Testing a local energy checked on a grid for a three-term power-law potential in three dimensions

(a) A particle in three dimensions has H = −∇² + V with V = 4r² − 9r + 18/r² (ħ²/2m = 1). E₀ is its lowest energy with angular momentum ℓ = 3. Writing ψ = r³Yf(r), with Y a spherical harmonic, makes f a radial function in 9 dimensions, with ∇²f = f″ + 8f′/r and weight r⁸. Let C be the least value of Hξ/ξ at r = 1, 2 and 3, where ξ > 0 stands for f and has −ξ′/ξ = 2r − 5/2. Prove or refute the claim E₀ ≥ C.
(b) As in (a), with V = 9r² − 9r + 18/r² and −ξ′/ξ = 2r − 1/r.

Bounds are rounded outwards (lower ones down, upper ones up). Gaps and percentages come from the rounded numbers as printed.

(a) The local energy is 4r² − 9r + 18/r² + (18 − 20/r) − (4r² − 10r + 25/4) = r + 47/4 − 20/r + 18/r², with the values
  r = 1: 1 + 47/4 − 20 + 18 = 43/4
  r = 2: 2 + 47/4 − 10 + 9/2 = 33/4
  r = 3: 3 + 47/4 − 20/3 + 2 = 121/12
so C = 33/4 = 8.25. But at r = 3/2 it is 3/2 + 47/4 − 40/3 + 8 = 95/12, which is lower, so Barta's inequality with ξ does not give C.

For real W(r), integrating ‖f′ + Wf‖² by parts gives H = A†A + U, with A = d/dr + W and U = V + div W − W², where div W = W′ + 8W/r (it is enough to treat f that vanish near r = 0). As A†A ≥ 0, E₀ ≥ inf U, and a number lies under U if the difference can be written with no negative term. With W = br + a, U = (4 − b²)r² − (2ab + 9)r + 9b − a² + 8a/r + 18/r², and inf U is largest near a = −2.22 and b = 2.00. For W = 2r − 9/4,
  div W = 18 − 18/r and W² = 4r² − 9r + 81/16
  U = 207/16 − 18/r + 18/r²
  r²(U − 135/16) = 9r²/2 − 18r + 18 = (9/2)(r − 2)² ≥ 0
so E₀ ≥ 135/16 > 8.437. That exceeds C, so the claim is true here.

Upper bound. The mean energy of any trial state is at least E₀. The state f = r² e^(−a²r²/2) has ⟨rⁿ⁺²⟩/⟨rⁿ⟩ = (n + 13)/(2a²) and ⟨r⟩ = 1024/(231√π·a), and kinetic energy 71a²/22. So ⟨H⟩ = 71a²/22 + 26/a² − 3072/(77√π·a) + 36a²/11, which has a minimum near a = 1.18, and a = 7/6 gives E₀ ≤ 3479/792 + 936/49 − 18432/(539√π) + 49/11 < 8.656.

So 8.437 ≤ E₀ ≤ 8.656, a gap of 3.5% of the height above the bottom of the well (6.33). Numerically (uncertified) E₀ ≈ 8.6279. On the same scale the lower bound misses it by 3.0%, and the upper by 0.44%. C = 8.25 lies below the numerical E₀ by 6.0% of that scale.

(b) The local energy is 9r² − 9r + 18/r² + (18 − 7/r²) − (4r² − 4 + 1/r²) = 5r² − 9r + 22 + 10/r², with the values
  r = 1: 5 − 9 + 22 + 10 = 28
  r = 2: 20 − 18 + 22 + 5/2 = 53/2
  r = 3: 45 − 27 + 22 + 10/9 = 370/9
so C = 53/2 = 26.5. But at r = 3/2 it is 45/4 − 27/2 + 22 + 40/9 = 871/36, which is lower, so Barta's inequality with ξ does not give C.

The state f = r² e^(−a²r²/2) has ⟨rⁿ⁺²⟩/⟨rⁿ⟩ = (n + 13)/(2a²) and ⟨r⟩ = 1024/(231√π·a), and kinetic energy 71a²/22. So ⟨H⟩ = 71a²/22 + 117/(2a²) − 3072/(77√π·a) + 36a²/11, which has a minimum near a = 1.58, and a = 8/5 gives E₀ ≤ 2272/275 + 2925/128 − 1920/(77√π) + 2304/275 < 25.424. That is less than C, so the claim is false.

A valid lower bound. With W = br + a/r, U = (9 − b²)r² − 9r + 9b − 2ab + (−a² + 7a + 18)/r², and inf U is largest near a = −2.00 and b = 2.49. For W = 5r/2 − 2/r,
  div W = 45/2 − 14/r² and W² = 25r²/4 − 10 + 4/r²
  U = 11r²/4 − 9r + 65/2
  U − 553/22 = 11r²/4 − 9r + 81/11 = (11/4)(r − 18/11)² ≥ 0
so E₀ ≥ 553/22 > 25.136.

So 25.136 ≤ E₀ ≤ 25.424, a gap of 2.5% of the height above the bottom of the well (11.3). Numerically (uncertified) E₀ ≈ 25.4075. On the same scale the lower bound misses it by 2.4%, and the upper by 0.15%. C = 26.5 lies above the numerical E₀ by 9.7% of that scale.